Three-spin clusters in a Heisenberg magnet on an infinite zigzag ladder

Site i has spin sᵢ and spin vector Sᵢ (ħ = 1). H is the sum of h over all shifts of the site numbers by multiples of 2. Enclose the ground-state energy per cell, e₀, for
  (a) h = 3S₁·S₂ + 3S₁·S₃ + 4S₂·S₃ + 2S₂·S₄, with all spins 1/2
  (b) h = −S₁·S₂ − S₁·S₃ + 4S₂·S₃ + 2S₂·S₄, with all spins 1/2
  (c) h = 3S₁·S₂ + 3S₁·S₃ + 3S₂·S₃ + S₂·S₄, with all spins 1/2
  (d) h = 3S₁·S₂ + 2S₁·S₃ + 3S₂·S₃ + 2S₂·S₄, with all spins 1/2

Bounds are rounded outwards (lower ones down, upper ones up). Percentages come from the rounded numbers as printed.

(a) Giving each term its own lowest eigenvalue, e₀ ≥ −9. On the doublets of three spins ½, the swaps 2Sᵢ·Sⱼ + ½ act as reflections in mirrors 60° apart. So a cluster with couplings u, v, w has the levels −(u + v + w)/4 ± R/2, with R² = u² + v² + w² − uv − uw − vw, and a quartet at (u + v + w)/4. Translates of a term count as the same term. Split h into these parts:
  3S₁·S₂ + 3S₁·S₃ + 3S₂·S₃ has R² = 9 + 9 + 9 − 9 − 9 − 9 = 0, minimum −9/4
  S₂·S₃ + S₂·S₄ has R² = 1 + 1 − 1 = 1, minimum −1
  (1/2)S₂·S₄ + (1/2)S₄·S₆ has R² = 1/4 + 1/4 − 1/4 = 1/4, minimum −1/2
The shared terms add up: 3 + 1 = 4 for S₂·S₃; 1 + 1/2 + 1/2 = 2 for S₂·S₄. So e₀ ≥ −15/4 = −3.75.

For an upper bound, take the state, repeated every two sites, with
  the singlet S₂·S₃ = −3/4
A bond between separate factors of the state gives ⟨Sᵢᶻ⟩⟨Sⱼᶻ⟩. This gives ⟨h⟩ = 4·(−3/4) = −3.

Hence −3.75 ≤ e₀ ≤ −3, a gap of 25% of the trial energy's depth below the spectrum's mean (at 0). A ring of 12 sites gives −3.187 (uncertified).

(b) Term by term, e₀ ≥ −5. Split h into these parts:
  −S₁·S₂ − S₁·S₃ + (2/3)S₂·S₃ has R² = 1 + 1 + 4/9 − 1 + 2/3 + 2/3 = 25/9, minimum −1/2
  (10/3)S₂·S₃ + 2S₂·S₄ has R² = 100/9 + 4 − 20/3 = 76/9, minimum −4/3 − √19/3
Here 2/3 + 10/3 = 4 for S₂·S₃. So e₀ ≥ −11/6 − √19/3 ≥ −3.2863.

For an upper bound, take the state, repeated every two sites, with
  the singlet S₂·S₃ = −3/4
This gives ⟨h⟩ = 4·(−3/4) = −3.

Hence −3.2863 ≤ e₀ ≤ −3, a gap of 9.5% of the trial energy's depth below the spectrum's mean (at 0). A ring of 12 sites gives −3.092.

(c) Term by term, e₀ ≥ −15/2. Split h into these parts:
  3S₁·S₂ + 3S₁·S₃ + 3S₂·S₃ has R² = 9 + 9 + 9 − 9 − 9 − 9 = 0, minimum −9/4
  (1/2)S₂·S₄ + (1/2)S₄·S₆ has R² = 1/4 + 1/4 − 1/4 = 1/4, minimum −1/2
Here 1/2 + 1/2 = 1 for S₂·S₄. So e₀ ≥ −11/4 = −2.75.

For an upper bound, take the state, repeated every two sites, with
  the singlet S₁·S₂ = −3/4
This gives ⟨h⟩ = 3·(−3/4) = −9/4 = −2.25.

Hence −2.75 ≤ e₀ ≤ −2.25, a gap of 22% of the trial energy's depth below the spectrum's mean (at 0). A ring of 12 sites gives −2.362.

(d) Term by term, e₀ ≥ −15/2. Split h into these parts:
  2S₁·S₂ + 2S₁·S₃ + 2S₂·S₃ has R² = 4 + 4 + 4 − 4 − 4 − 4 = 0, minimum −3/2
  S₂·S₃ + S₂·S₄ + S₃·S₄ has R² = 1 + 1 + 1 − 1 − 1 − 1 = 0, minimum −3/4
  (1/2)S₂·S₄ + (1/2)S₄·S₆ has R² = 1/4, minimum −1/2
Here 2 + 1 = 3 for S₁·S₂, S₂·S₃; 1 + 1/2 + 1/2 = 2 for S₂·S₄. So e₀ ≥ −11/4 = −2.75.

For an upper bound, take the state, repeated every two sites, with
  the singlet S₁·S₂ = −3/4
This gives ⟨h⟩ = 3·(−3/4) = −9/4 = −2.25.

Hence −2.75 ≤ e₀ ≤ −2.25, a gap of 22% of the trial energy's depth below the spectrum's mean (at 0). A ring of 12 sites gives −2.362.